Bounds on the charge gap of 6-vinylfulvene in the Pariser–Parr–Pople model

The molecule is C₈H₈, with the SMILES C=CC=C1C=CC=C1. Its eight carbons, numbered in that order, have one π orbital each, and the eight bonds are 1–2–…–8 and 4–8. The Hamiltonian is H = −Σ tᵢⱼhᵢⱼ + U Σ nᵢ↑nᵢ↓ + Σ Vᵢⱼ(nᵢ − 1)(nⱼ − 1), where hᵢⱼ = Σσ (c†ᵢσ cⱼσ + h.c.) hops along a bond. The hopping tᵢⱼ is 2.2 eV on 2–3, 4–5, 4–8 and 6–7, and 2.6 eV on the other bonds, with U = 11.13 eV. The geometry is idealized as flat, with bonds of 1.4 Å, regular rings, radial bonds from the rings and 120° angles in the chains; 1–2–3–4 and 2–3–4–8 are trans. The last sum has each pair of atoms once. At r Å apart, Vᵢⱼ is the Mataga–Nishimoto form U/(1 + Ur/14.4) rounded to 0.01 eV, which at the shortest distances gives 5.35 eV at 1.40 Å, 4.05 eV at 2.265 Å and 3.87 eV at 2.425 Å.

E(N) is the lowest energy of this finite lattice model with N π electrons and any spin. We bound Δ = E(9) + E(7) − 2E(8), the model's ionization energy less its electron affinity.

Bounds are rounded outwards (lower ones down, upper ones up). Differences and percentages come from the printed numbers.

The Hückel levels are −5.1433, −3.5604, −1.8747, −1.7231, 0.6277, 3.0494, 3.9231 and 4.7014 eV, so eight free electrons close a shell below a gap of 2.3508 eV. Atom by atom, the frontier orbitals are (0, 0, 0, 0, 0.59, 0.39, −0.39, −0.59) at −1.7231 eV and (0.51, −0.12, −0.57, 0.24, 0.30, −0.28, −0.28, 0.30) at 0.6277 eV. The interaction alone is least for occupations such as 11111110, 11111111 and 21111111, with 7, 8 and 9 electrons.

energy | N = 7 | N = 8 | N = 9 | second difference
free electrons | −22.8799 | −24.6030 | −23.9753 | 2.3508
least interaction energy | 0 | 0 | 11.13 | 11.13
best determinant found (upper bounds) | −14.617 | −12.664 | −4.645 | 6.066
Lanczos vector (upper bounds) | −16.283 | −14.906 | −6.166 | 7.363

The Lanczos vectors have spins 1/2, 0 and 1/2. To prove Δ > 0, lower bounds on E(7) and E(9) must add up to more than 2×(−14.906) = −29.812 eV. For each N we minimize ⟨H⟩ over moments for which ⟨A†B⟩ is a positive semidefinite matrix and ⟨A†(Σnᵢ − N)⟩ = 0, and verify the dual solution in interval arithmetic. For N = 7 and 9 every multiplet has a member with total Sᶻ = ½, so that is fixed too. Rung 0 draws A and B from 1, cᵢσ, nᵢ, nᵢ↑nᵢ↓, cᵢ↑cᵢ↓ and the spins Sᵢ, and each later rung adds a family, all together with adjoints, spin-rotated images and i ↔ j.

rung | added | most moments | seconds | E(7) ≥ | E(8) ≥ | E(9) ≥ | Δ ≥ | Δ ≤
0 | – | 388 | 0.4 | −23.725 | −24.275 | −13.777 | −7.690 | 26.101
1 | nᵢ↓cᵢ↑ on the 8 atoms | 556 | 0.6 | −19.166 | −17.020 | −8.498 | 2.148 | 11.591
2 | c†c and cc on all 28 pairs (the D, Q and G conditions) | 3496 | 113 | −16.801 | −15.169 | −6.492 | 6.519 | 7.889
3 | Sᶻᵢcⱼ↑ + S⁻ᵢcⱼ↓ on the 8 bonds | 3894 | 133 | −16.779 | −15.129 | −6.478 | 6.555 | 7.809

Rung 1 is the first to prove Δ > 0. By the last, eight electrons are favoured over both 7 and 9 for every chemical potential between −14.906 + 16.779 = 1.873 and −6.478 + 14.906 = 8.428 eV. From rung 2 on, the interaction provably widens the free gap of 2.3508 eV. Rung 2 shows that the determinants' 6.066 eV is too low. The last brackets on the three energies are 0.496, 0.223 and 0.312 eV wide, which makes that on Δ 1.254 eV wide, or 17% of the trial states' |Δ|.

Rung 1 gives these bounds when it is told less about the sector.

rung 1 with | E(7) ≥ | E(8) ≥ | E(9) ≥ | Δ ≥ | Δ ≤
no condition on Sᶻ | −19.419 | −17.020 | −8.853 | 1.540 | 11.591
only ⟨Σnᵢ⟩ = N | −19.456 | −17.054 | −8.887 | 1.469 | 11.659

These are some of the last rung's uncertified moments, with the trial states' in brackets.

moment | N = 7 | N = 8 | N = 9
⟨n₁⟩ | 0.833 (0.874) | 0.984 (0.988) | 1.131 (1.119)
⟨n₂⟩ | 0.937 (0.996) | 0.994 (0.997) | 1.057 (1.034)
⟨n₃⟩ | 0.817 (0.801) | 0.950 (0.956) | 1.105 (1.106)
⟨n₄⟩ | 0.951 (1.015) | 0.982 (0.982) | 1.128 (1.144)
⟨n₅⟩ | 0.857 (0.786) | 1.034 (1.032) | 1.133 (1.137)
⟨n₆⟩ | 0.877 (0.873) | 1.011 (1.007) | 1.154 (1.160)
⟨n₇⟩ | 0.876 (0.872) | 1.011 (1.007) | 1.154 (1.159)
Σ⟨nᵢ↑nᵢ↓⟩ | 0.743 (0.891) | 1.147 (1.190) | 1.824 (1.914)